Ground-state bootstrap of a loop of four Josephson junctions

Superconducting islands 1, 2 and 3 and the ground, 0, are joined by the junctions 1–2, 1–3 (flux phase π/2), 2–0 and 3–0. A junction of the default area, 1, has capacitance C and Josephson energy 15, in units of e²/2C. A further capacitance 0.5C joins 3–0. H = 4nᵀc⁻¹n + V, where c is the capacitance matrix in units of C, nⱼ = −i ∂/∂φⱼ counts Cooper pairs, with no cut-off, and
  V = −15 cos φ₂ − 15 cos φ₃ + 15 sin(φ₁ − φ₃) − 15 cos(φ₁ − φ₂).
Bound the ground energy E₀ on both sides.

Bounds, including derived ones, are rounded outwards (lower ones down, upper ones up). Gaps and growth factors come from the printed numbers.

Here c = [2, −1, −1; −1, 2, 0; −1, 0, 2.5], so the charging energy is (40n₁² + 40n₁n₂ + 32n₁n₃ + 32n₂² + 16n₂n₃ + 24n₃²)/11. For an angle θ, write i[H, θ] = 2κm with [θ, m] = i, and V′ = i[m, V]. The stationarity of m sin tθ is the recursion 2κt⟨m cos tθ m⟩ = ⟨V′ sin tθ⟩ − ½κt³⟨cos tθ⟩. For instance, at t = 1:
  θ = φ₁ − φ₃: κ = 32/11, m = 0.75n₁ + 0.375n₂ − 0.25n₃, V′ = 5.625 sin φ₂ − 3.75 sin φ₃ + 15 cos(φ₁ − φ₃) + 5.625 sin(φ₁ − φ₂)
    ⟨m cos θ m⟩ = (330⟨cos φ₁⟩ − 256⟨cos(φ₁ − φ₃)⟩ + 495⟨cos(φ₂ − φ₃)⟩ − 495⟨cos(φ₁ + φ₂ − φ₃)⟩ − 330⟨cos(φ₁ − 2φ₃)⟩ + 495⟨cos(φ₁ − φ₂ − φ₃)⟩ + 1320⟨sin(2φ₁ − 2φ₃)⟩ − 495⟨cos(2φ₁ − φ₂ − φ₃)⟩)/1024
  θ = φ₁ − φ₂: κ = 32/11, m = 0.625n₁ − 0.375n₂ + 0.25n₃, V′ = −5.625 sin φ₂ + 3.75 sin φ₃ + 5.625 cos(φ₁ − φ₃) + 15 sin(φ₁ − φ₂)
    ⟨m cos θ m⟩ = (1320 + 495⟨cos φ₁⟩ − 256⟨cos(φ₁ − φ₂)⟩ − 495⟨sin(φ₂ − φ₃)⟩ − 330⟨cos(φ₁ − φ₂ + φ₃)⟩ + 330⟨cos(φ₁ − φ₂ − φ₃)⟩ − 495⟨cos(φ₁ − 2φ₂)⟩ + 495⟨sin(2φ₁ − φ₂ − φ₃)⟩ − 1320⟨cos(2φ₁ − 2φ₂)⟩)/1024

For a real periodic F, H is the local energy ε = (H exp F)/exp F plus a positive form in the operators ∂ⱼ − ∂ⱼF. Take
  F = 1.3 cos φ₂ + 1.5 cos φ₃ − 1.3 sin(φ₁ − φ₃) + 1.3 cos(φ₁ − φ₂)
  ∂₁F = −1.3 cos(φ₁ − φ₃) − 1.3 sin(φ₁ − φ₂)
  ∂₂F = −1.3 sin φ₂ + 1.3 sin(φ₁ − φ₂)
  ∂₃F = −1.5 sin φ₃ + 1.3 cos(φ₁ − φ₃)
  ε = (−2703 − 507 cos φ₁ + 390 sin φ₁ − 3085 cos φ₂ − 3225 cos φ₃ + 3085 sin(φ₁ − φ₃) − 3085 cos(φ₁ − φ₂) + 676 cos 2φ₂ + 390 cos(φ₂ + φ₃) − 390 cos(φ₂ − φ₃) + 507 sin(φ₂ − φ₃) + 675 cos 2φ₃ − 507 sin(φ₁ + φ₂ − φ₃) − 390 sin(φ₁ − 2φ₃) + 390 cos(φ₁ − φ₂ + φ₃) − 390 cos(φ₁ − φ₂ − φ₃) + 507 sin(φ₁ − φ₂ − φ₃) + 507 cos(φ₁ − 2φ₂) − 676 cos(2φ₁ − 2φ₃) − 507 sin(2φ₁ − φ₂ − φ₃) + 676 cos(2φ₁ − 2φ₂))/275
A sum of squares proves ε ≥ −42.7, so E₀ ≥ −42.7.

At level L, an operator O combines products of up to L of V's exponentials, and of up to L − 1 with one nⱼ. Every state has ⟨O†O⟩ ≥ 0, and the ground state is stationary and has ⟨O†[H, O]⟩ ≥ 0 too. The least and greatest ⟨H⟩ that they allow bound E₀, by exactly checked semidefinite duals. The gap is from the lower bound to the best trial energy, relative to the zero-point energy, E₀ − min V ≈ 14.5.

L | operators | lower, from ⟨O†O⟩ alone | lower | upper | gap | seconds
1 | 12 | −41.89 | −41.76 | none | 0.055 | 0.1
2 | 62 | −40.975 | −40.9610 | −28.5 | 2.6×10⁻⁴ | 45

Trial states give E₀ ≤ −37.4 (a product state) and E₀ ≤ −40.9573 (all |nⱼ| ≤ 9). With constraints left out at level 2:

restriction | lower | distance from the best trial energy grows by
no exponential multiplies an nⱼ | −41.07 | ×30
⟨O†[H, O]⟩ ≥ 0 only at level 1, stationarity kept | −40.974 | ×4.5
no new operator uses φ₃ | −40.973 | ×4.2

The constraints bound other means too. The last two columns are uncertified.

mean of | certified at level 2, with ⟨H⟩ ≤ the trial energy | an optimum of ⟨O†O⟩ ≥ 0 at level 1 | product state
cos(φ₁ − φ₂) | [0.79320, 0.79375] | 0.80 | 0.69
sin(φ₁ − φ₃) | [−0.79375, −0.79320] | −0.80 | −0.71
cos φ₂ | [0.79320, 0.79375] | 0.80 | 0.82
cos φ₃ | [0.81326, 0.81372] | 0.81 | 0.84

With a flux phase of 0 on junction 1–3 instead, level 2 and a trial state put E₀ in [−44.9053, −44.9020], lower by at least 3.94. With a flux phase of π on junction 1–3 instead, level 2 and a trial state put E₀ in [−30.069, −29.977], higher by at least 10.8. The harmonic approximation min V + ½Σω, with min V ≈ −55.433 and ω ≈ 8.98, 10.53, 10.53, gives −40.413, which is provably too high.